Density-matrix bounds for H₂CBH as the orbital space grows

The model geometry is planar C2v, with these bond lengths in Å: B–C 1.39; B–H1 1.19; C–H2, C–H3 1.09. Angles: C–B–H1 180°, H2–C–B 122°. H(M) is the Coulomb Hamiltonian of 10 electrons in the 5 highest filled orbitals of restricted Hartree–Fock/cc-pVDZ and the first M − 5 of their MP2 natural virtual orbitals, with 2 inner orbitals (2 a₁) kept full. This finite model is defined by its integrals in double precision, and its lower bounds say nothing about the continuum.

Orbitals (C2v labels; main atomic weights):
1 (a₁): σ(B–C, C–H); C 2s 50%, H2/H3 1s 24%
2 (a₁): σ(B–C, B–H1); H1 1s 32%, B 2s 31%, C 2p 18%
3 (b₂): σ(C–H); C 2p 55%, H2/H3 1s 41%
4 (a₁): σ(B–C, B–H1); C 2p 40%, B 2p 31%
5 (b₁): π(B–C); C 2p 57%, B 2p 42%
6 (b₁): π*(B–C); B 2p 55%, C 2p 43%
7 (a₁): σ*(B–C, B–H1); B 2s 48%, C 2p 25%
8 (b₂): σ*(C–H); H2/H3 1s 45%, B 2p 25%, non-valence 10%
9 (b₂): σ*(C–H); B 2p 45%, C 2p 20%, non-valence 23%
10 (a₁): σ*(C–H); H2/H3 1s 47%, C 2s 39%

E(M) is its lowest singlet eigenvalue, in millihartree (mEh) from the Hartree–Fock determinant Φ, at −64.2276 hartree. How tight are the lower bounds at M = 6, 7, 8 and 10, and does a bound for one space hold in the next?

Energy bounds are rounded outwards (lower ones down, upper ones up), and the tabulated MP2, CCSD and CCSD(T) energies towards E. The gaps and percentages that follow come from the printed numbers, and are rounded up where marked ≤.

⟨H⟩ is linear in the one- and two-electron density matrices (the moments), so its minimum under conditions that every state obeys is a lower bound, here certified in interval arithmetic. The minimizing moments are called the optimum. With annihilators a, occupations n = a†a and their total N, ⟨B†B⟩ ≥ 0 for any linear combination B of monomials aa (D), a†a† (Q) or a†a (G). For aaa (T1) or a†aa (T2), the three-electron terms cancel in ⟨B†B + BB†⟩ ≥ 0. The moments are spin-invariant, and obey the sum rules ⟨X(N − 10)⟩ = ⟨XS_z⟩ = 0 for X = 1 or a†a.

The MP2 occupations of orbitals 6 to 10 are 0.039, 0.019, 0.017, 0.015, 0.015. Full CI gives the trial states Ψ, which are numerically exact.
M | determinants | totally symmetric singlet functions | distinct moments | E ≤
6 | C(6,5)² = 36 | 10 | 135 | −21.6736
7 | C(7,5)² = 441 | 70 | 245 | −42.2002
8 | C(8,5)² = 3,136 | 328 | 352 | −53.4117
10 | C(10,5)² = 63,504 | 5,072 | 821 | −100.961

Lower bounds, each with its gap over the correlation energy −E(M) and its seconds:
M | DQ | DQG | DQG+T1 | DQG+T1+T2
6 | −21.6737 (≤ 0.00047%, 0.02) | −21.6737 (≤ 0.00047%, 0.04) | −21.6737 (≤ 0.00047%, 0.07) | −21.6737 (≤ 0.00047%, 0.2)
7 | −112.0 (165%, 0.04) | −43.729 (3.6%, 0.08) | −43.117 (2.2%, 0.2) | −42.2238 (0.056%, 0.8)
8 | −178.5 (234%, 0.08) | −60.41 (13%, 0.2) | −56.67 (6.1%, 0.5) | −53.5561 (0.27%, 1.8)
10 | −1283 (1171%, 0.3) | −130.7 (29%, 0.5) | −111.03 (10%, 1.8) | −101.544 (0.58%, 13)
At M = 6 there are only two holes, for which Q is exact.

At M = 7 (moments are uncertified), the DQG optimum violates T1, for example on orbitals 2, 4 [σ(B–C, B–H1)], 5 [π(B–C)], 6 [π*(B–C)] and 7 [σ*(B–C, B–H1)]. Take B₁ = a₄↑a₂↓a₂↑, B₂ = a₅↓a₅↑a₄↑, B₃ = a₆↓a₆↑a₄↑ and B₄ = a₇↑a₆↑a₅↓, with {B₁†, B₄} = 0 (braces are anticommutators).
rounded mean of | Ψ | DQG
{B₁†, B₁} = n₂↑n₂↓n₄↑ + (1−n₂↑)(1−n₂↓)(1−n₄↑) = 1 − n₂↑ − n₂↓ − n₄↑ + n₂↑n₂↓ + n₂↑n₄↑ + n₂↓n₄↑ | 0.991695 | 0.991512
{B₂†, B₂} = n₄↑n₅↑n₅↓ + (1−n₄↑)(1−n₅↑)(1−n₅↓) | 0.965595 | 0.964338
{B₃†, B₃} = n₄↑n₆↑n₆↓ + (1−n₄↑)(1−n₆↑)(1−n₆↓) | 0.024971 | 0.025774
{B₄†, B₄} = n₅↓n₆↑n₇↑ + (1−n₅↓)(1−n₆↑)(1−n₇↑) | 0.002454 | 0.002333
{B₁†, B₂} = [n₄↑ + (1−n₄↑)]a†₂↑a†₂↓a₅↓a₅↑ = a†₂↑a†₂↓a₅↓a₅↑ | 0.003726 | 0.004170
{B₁†, B₃} = [n₄↑ + (1−n₄↑)]a†₂↑a†₂↓a₆↓a₆↑ = a†₂↑a†₂↓a₆↓a₆↑ | −0.021916 | −0.024118
{B₂†, B₃} = [n₄↑ + (1−n₄↑)]a†₅↑a†₅↓a₆↓a₆↑ = a†₅↑a†₅↓a₆↓a₆↑ | −0.147798 | −0.150851
{B₂†, B₄} = [n₅↓ + (1−n₅↓)]a†₄↑a†₅↑a₇↑a₆↑ = a†₄↑a†₅↑a₇↑a₆↑ | −0.033163 | −0.032447
{B₃†, B₄} = [n₆↑ + (1−n₆↑)]a†₄↑a†₆↓a₇↑a₅↓ = a†₄↑a†₆↓a₇↑a₅↓ | 0.006421 | 0.006547
For B = B₁ + 4B₂ + 33B₃ − 37B₄, the last column gives ⟨B†B + BB†⟩ = 0.991512 + 16×0.964338 + 1089×0.025774 + 1369×0.002333 + 8×0.004170 − 66×0.024118 − 264×0.150851 + 296×0.032447 − 2442×0.006547 = −0.083871, against 0.695006 in Ψ. Alone, this 4×4 block gains next to nothing.

At M = 7, the DQG optimum violates T2, for example on orbitals 2 [σ(B–C, B–H1)] and 5 [π(B–C)]. For B = a†₂↓a₅↑a₂↑, {B†, B} = n₂↑(1−n₂↓)n₅↑ + (1−n₂↑)n₂↓(1−n₅↑) = n₂↓ − n₂↑n₂↓ + n₂↑n₅↑ − n₂↓n₅↑ has the mean 0.0002 in Ψ, but −0.0002 in that optimum. Alone, this inequality gives E ≥ −43.702, closing 1.8% of the gap.

At M = 8, the DQG optimum violates T1, for example on orbitals 3 [σ(C–H)], 4 [σ(B–C, B–H1)], 7 [σ*(B–C, B–H1)] and 8 [σ*(C–H)]. Take B₁ = a₄↑a₃↓a₃↑, B₂ = a₈↓a₈↑a₄↑ and B₃ = a₇↓a₇↑a₄↑.
rounded mean of | Ψ | DQG
{B₁†, B₁} = n₃↑n₃↓n₄↑ + (1−n₃↑)(1−n₃↓)(1−n₄↑) = 1 − n₃↑ − n₃↓ − n₄↑ + n₃↑n₃↓ + n₃↑n₄↑ + n₃↓n₄↑ | 0.9890 | 0.9877
{B₂†, B₂} = n₄↑n₈↑n₈↓ + (1−n₄↑)(1−n₈↑)(1−n₈↓) | 0.0097 | 0.0080
{B₃†, B₃} = n₄↑n₇↑n₇↓ + (1−n₄↑)(1−n₇↑)(1−n₇↓) | 0.0031 | 0.0013
{B₁†, B₂} = [n₄↑ + (1−n₄↑)]a†₃↑a†₃↓a₈↓a₈↑ = a†₃↑a†₃↓a₈↓a₈↑ | −0.0604 | −0.0626
{B₁†, B₃} = [n₄↑ + (1−n₄↑)]a†₃↑a†₃↓a₇↓a₇↑ = a†₃↑a†₃↓a₇↓a₇↑ | −0.0060 | 0.0049
{B₂†, B₃} = [n₄↑ + (1−n₄↑)]a†₈↑a†₈↓a₇↓a₇↑ = a†₈↑a†₈↓a₇↓a₇↑ | 0.0030 | 0.0032
For B = B₁ + 10B₂ − 14B₃, the last column gives ⟨B†B + BB†⟩ = 0.9877 + 100×0.0080 + 196×0.0013 − 20×0.0626 − 28×0.0049 − 280×0.0032 = −0.2427, against 0.6866 in Ψ. Alone, this 3×3 block gives E ≥ −60.32, closing 1.3% of the gap.

At M = 8, the DQG optimum violates T2, for example on orbitals 3 [σ(C–H)], 5 [π(B–C)], 6 [π*(B–C)] and 8 [σ*(C–H)]. Take B₁ = a†₆↓a₅↑a₃↑, B₂ = a†₅↓a₆↑a₃↑ and B₃ = a†₃↓a₈↑a₃↑.
rounded mean of | Ψ | DQG
{B₁†, B₁} = n₃↑n₅↑(1−n₆↓) + (1−n₃↑)(1−n₅↑)n₆↓ = n₆↓ + n₃↑n₅↑ − n₃↑n₆↓ − n₅↑n₆↓ | 0.9630 | 0.9650
{B₂†, B₂} = n₃↑(1−n₅↓)n₆↑ + (1−n₃↑)n₅↓(1−n₆↑) | 0.0272 | 0.0228
{B₃†, B₃} = n₃↑(1−n₃↓)n₈↑ + (1−n₃↑)n₃↓(1−n₈↑) | 0.0003 | 0.0013
{B₁†, B₂} = −[n₃↑ + (1−n₃↑)]a†₅↑a†₅↓a₆↓a₆↑ = −a†₅↑a†₅↓a₆↓a₆↑ | 0.1477 | 0.1475
{B₁†, B₃} = −[n₃↑ + (1−n₃↑)]a†₃↓a†₅↑a₈↑a₆↓ = −a†₃↓a†₅↑a₈↑a₆↓ | 0.0047 | 0.0127
{B₂†, B₃} = −[n₃↑ + (1−n₃↑)]a†₃↓a†₆↑a₈↑a₅↓ = −a†₃↓a†₆↑a₈↑a₅↓ | 0.0012 | 0.0040
For B = B₁ − 6B₂ + 5B₃, the last column gives ⟨B†B + BB†⟩ = 0.9650 + 36×0.0228 + 25×0.0013 − 12×0.1475 + 10×0.0127 − 60×0.0040 = −0.0647, against 0.1523 in Ψ. Alone, this 3×3 block gains next to nothing.

The best bounds enclose the fall in E at each step. The last two columns name the first trial state that lies below the smaller space's lower bound.
step | at least | at most | undercuts DQG | undercuts DQ
6 → 7 | −21.6737 − (−42.2002) = 20.5265 | −21.6736 − (−42.2238) = 20.5502 | M = 7 | M = 7
7 → 8 | −42.2238 − (−53.4117) = 11.1879 | −42.2002 − (−53.5561) = 11.3559 | M = 8 | none here
8 → 10 | −53.5561 − (−100.961) = 47.4049 | −53.4117 − (−101.544) = 48.1323 | M = 10 | none here
So a bound does not carry over: the best one for M = 6, 7 or 8 is provably false in the next space.

Floating-point approximations, and the side of E(M) on which the bounds put them:
M | MP2 | CCSD | CCSD(T)
6 | −12.8 above | −21.6737 undecided | −21.6737 undecided
7 | −31.6 above | −42.058 above | −42.125 above
8 | −39.8 above | −53.15 above | −53.309 above
10 | −82.3 above | −99.92 above | −100.56 above
With all 36 virtual orbitals, MP2 gives −212.7.